Three gravitating masses, 1, 5 and 5

In the 3D continuum (ħ = 1), three particles with masses 1, 5 and 5 have
H = p₁²/2 + p₂²/10 + p₃²/10 − 5/r₁₂ − 5/r₁₃ − 25/r₂₃.
E is the bottom of the spectrum at zero total momentum, with no exchange symmetry imposed.

Final and intermediate bounds are rounded outwards (lower ones down, upper ones up), with their coefficients rounded in the safe direction. Gaps come from the printed bounds.

1. Pairs. If the momentum k is conjugate to a separation r, then ak² − g/r is a hydrogen atom, so at least −g²/(4a). A sum of such terms is at least the sum of their minima. If each particle splits its kinetic energy equally among its pairs, they get a = 0.3, 0.3, 0.1, and E ≥ −(2·25/0.3 + 625/0.1)/4 = −9625/6 ≥ −1604.2.

2. Pairs at zero total momentum. Each of these momenta is conjugate to its pair's separation, and is squared using p₁ + p₂ + p₃ = 0:
k₁₂ = 0.99p₁ − p₂/100, k₁₂² = 0.99p₁² + p₂²/100 − 0.0099p₃²
k₁₃ = 0.99p₁ − p₃/100, k₁₃² = 0.99p₁² − 0.0099p₂² + p₃²/100
k₂₃ = p₂/2 − p₃/2, k₂₃² = −p₁²/4 + p₂²/2 + p₃²/2
The kinetic energy is at least 0.277k₁₂² + 0.277k₁₃² + 0.199k₂₃², term by term:
p₁²: 0.99·0.277 + 0.99·0.277 − (1/4)·0.199 ≤ 1/2
p₂²: 0.01·0.277 − 0.0099·0.277 + (1/2)·0.199 ≤ 0.1
p₃²: −0.0099·0.277 + 0.01·0.277 + (1/2)·0.199 ≤ 0.1
So E ≥ −(2·25/0.277 + 625/0.199)/4 ≥ −830.4.

3. Local energy. The positive ψ = exp(−25r₁₂/6 − 25r₁₃/6 − 125r₂₃/2) cancels every 1/r, and by Barta's inequality E is at least the least value of
Hψ/ψ = −125/12 − 125/12 − 3125/4 − (625/36)·cos θ₁ − (625/12)·cos θ₂ − (625/12)·cos θ₃,
where θᵢ is the triangle's angle at i. With unit vectors eᵢ along the opposite sides, taken round the triangle, Σ wᵢ cos θᵢ = w₁w₂w₃(Σ 1/wᵢ² − |Σ eᵢ/wᵢ|²)/2. Here that vector's length is at least 0.0576 − 0.0192 − 0.0192 ≥ 0, so the cosine terms are largest on a line with particle 1 in the middle, where they give 625/12 + 625/12 − 625/36 = 3125/36. So E ≥ −888.9.

4. A trial state. Any state's mean energy bounds E from above. Put r₁₂ = x + y, r₁₃ = x + z, r₂₃ = y + z, with volume r₁₂r₁₃r₂₃ dx dy dz. For the weight exp(−αx − βy − γz), let Π = αβγ. In units of 1/Π³, the overlap (the integral of 1) is 2(α + β + γ)(αβ + αγ + βγ) − 4Π, and the integral of 1/r₁₂ is 2α²β² + (α + β + γ)Π. By parts, ψ = e^(−F) has ⟨p²⟩ = ⟨∇²F⟩/2. Take ψ = exp(−r₁₂/2 − r₁₃/2 − 13r₂₃/2).
ψ² has (α, β, γ) = (2, 14, 14), Π = 392 and overlap 2·30·252 − 4·392 = 13552. 1/r₁₂ gives 2·28² + 11760 = 13328, 1/r₁₃ gives 2·28² + 11760 = 13328 and 1/r₂₃ gives 2·196² + 11760 = 88592.
Then p₁² gives (1/2)·13328 + (1/2)·13328 = 13328, p₂² gives (1/2)·13328 + (13/2)·88592 = 582512 and p₃² gives (1/2)·13328 + (13/2)·88592 = 582512. The kinetic energy is (1/2)·13328 + 0.1·582512 + 0.1·582512 = 123166.4 and the net attraction is 5·13328 + 5·13328 + 25·88592 = 2348080.
Multiplying the exponents by λ gives ⟨H⟩ ≤ 9.0885λ² − 173.26λ. At λ ≈ 9.532, E ≤ −173.26²/(4·9.0885) ≤ −825.7.

Result: −830.4 ≤ E ≤ −825.7. Relative to the trial state's total binding, 825.7, the gaps are 94.3% (equal shares), 0.57% (tuned shares) and 7.7% (local energy). A large basis gives −826.0 (uncertified), 4.4 above the lower bound and 0.3 below the upper.

In the trial state at λ = 9.532, ⟨p₁²⟩ ≈ 89.357, ⟨p₂²⟩ ≈ 3905.4 and ⟨p₃²⟩ ≈ 3905.4. The pair terms of step 2 then average:
12: 0.277·88.854 − 5·9.3744 ≈ −22.3, against the minimum −22.6
13: 0.277·88.854 − 5·9.3744 ≈ −22.3, against the minimum −22.6
23: 0.199·3883.1 − 25·62.312 ≈ −785.1, against the minimum −785.2